Stability against breakup of p π⁺ e⁻ e⁻

Four point charges move in continuous three-dimensional space, with H = Σ pᵢ²/2mᵢ + Σᵢ<ⱼ qᵢqⱼ/rᵢⱼ and ħ = 1. Particles 1 to 4 are p, π⁺, e⁻, e⁻, with charges +1, +1, −1, −1 and masses 1836.15, 273.13, 1, 1 in electron masses, so that energies are in hartree. Only Coulomb forces act, and nothing decays. E is the bottom of the spectrum, at zero total momentum, with identical particles symmetric in space. Labels such as 13 name groups of particles. Is there a bound state, and by how much?

All bounds are rounded outwards (lower ones down, upper ones up), with T and the required −V rounded up. Percentages come from the printed numbers and, except the first trial function's, are rounded down.

By the HVZ theorem the continuum starts at the lowest breakup into two fragments. A trial energy proves binding only against lower bounds on those. A fragment with no attraction counts as 0, and a pair with attraction −g/r and ν = 1/mᵢ + 1/mⱼ has −g²/(2ν). Triples are bounded below by a verified local energy (Barta) or by their pairs. Upper bounds come from Gaussians or from their own breakups. Rounded outwards:
13 (p e⁻), 14: g = 1, ν = 1/1836.15 + 1, energy [−0.49973, −0.49972]
23 (π⁺ e⁻), 24: g = 1, ν = 1/273.13 + 1, energy [−0.49818, −0.49817]
123 (p π⁺ e⁻), 124: [−0.59264, −0.59095], at least 18% below its pair 13
134 (p e⁻ e⁻): [−0.53002, −0.52744], at least 5.5% below its pair 13
234 (π⁺ e⁻ e⁻): [−0.52821, −0.52570], at least 5.5% below its pair 23

The breakups, up to symmetry, are:
fragments | their charges | energy
13 + 24 | 0, 0 | [−0.99791, −0.99789]
123 + 4 | +1, −1 | [−0.59264, −0.59095]
134 + 2 | −1, +1 | [−0.53002, −0.52744]
234 + 1 | −1, +1 | [−0.52821, −0.52570]
12 + 34 | +2, −2 | 0
The lowest is 13 + 24.

A first trial function is exp(−Σ aᵢⱼrᵢⱼ²), with a₁₃ = a₁₄ = 0.12, a₂₃ = a₂₄ = 0.12 and the rest zero. Its kinetic energy is (3/2)Σaν ≈ (3/2)(2 × 0.12 × 1.001 + 2 × 0.12 × 1.004) ≈ 0.722. Each ⟨1/r⟩ is √(8/(πΩ)), where Ω is the pair's resistance in a network of conductances aᵢⱼ: Ω₁₂ = 8.333, Ω₁₃ = Ω₁₄ = 6.250, Ω₂₃ = Ω₂₄ = 6.250, Ω₃₄ = 8.333. The potential energy is 0.5528 − 2 × 0.6383 − 2 × 0.6383 + 0.5528 ≈ −1.448. The total, about −0.726, is 27% short of −0.99791.

Sums of such Gaussians, symmetrized and with every aᵢⱼ locally optimized as a random search adds terms, under a growing cap on their widths, give in ball arithmetic the upper bounds U. Margins are relative, and rounded down.
Gaussians | U | margin below −0.99791 | seconds
1 | −0.872 | −12.7% | 0.07
3 | −1.008 | 1.01% | 0.2
8 | −1.111 | 11.3% | 1.1
20 | −1.14130 | 14.3% | 2.7
60 | −1.15116 | 15.3% | 5.9
200 | −1.15301 | 15.5% | 21

U first passes −0.99791 with three Gaussians. The system is bound, by at least 0.155. A separate comparison with the clamped-nuclei curve of H₂ gives E ≥ −1.1554, so the binding energy is at most 0.158.

In the last trial state (⟨1/r⟩ is rounded so as to raise the energy, and ⟨r⟩ is uncertified):
pairs | qᵢqⱼ | ⟨1/r⟩ | ⟨r⟩ | ⟨r⟩ of the pair alone
12 | +1 | 0.68565 | 1.50 | –
13, 14 | −1 | 0.89173 | 1.60 | 1.50
23, 24 | −1 | 0.88949 | 1.60 | 1.51
34 | +1 | 0.57127 | 2.23 | –
Its potential energy is thus V ≤ −2.3055, and its kinetic energy is found to be T ≤ 2.6674/m₁ + 2.6505/m₂ + 0.57070/m₃ + 0.57070/m₄. For other masses the same state, best dilated, gives E ≤ −V²/(4T). That proves binding if it's below each breakup whose fragments don't have opposite charges, since a 1/r tail binds any that do. For example:
change | T | E ≤ | those breakups ≥ | verdict
m₃ × 0.5 | 1.7233 | −0.7710 | −0.7493 (14 + 23) | bound
m₃ × 0.9 | 1.2160 | −1.0927 | −0.9483 (14 + 23) | bound
m₃ × 1.1 | 1.1007 | −1.2072 | −1.0479 (13 + 24) | bound
m₃ × 2 | 0.86721 | −1.5323 | −1.4971 (13 + 24) | bound
At the original masses it's enough that −V ≥ 2.1450 > √(4 × 1.1526 × 0.99791). The repulsions add up to at most 1.257 and can only raise thresholds, so they could all be 12% stronger.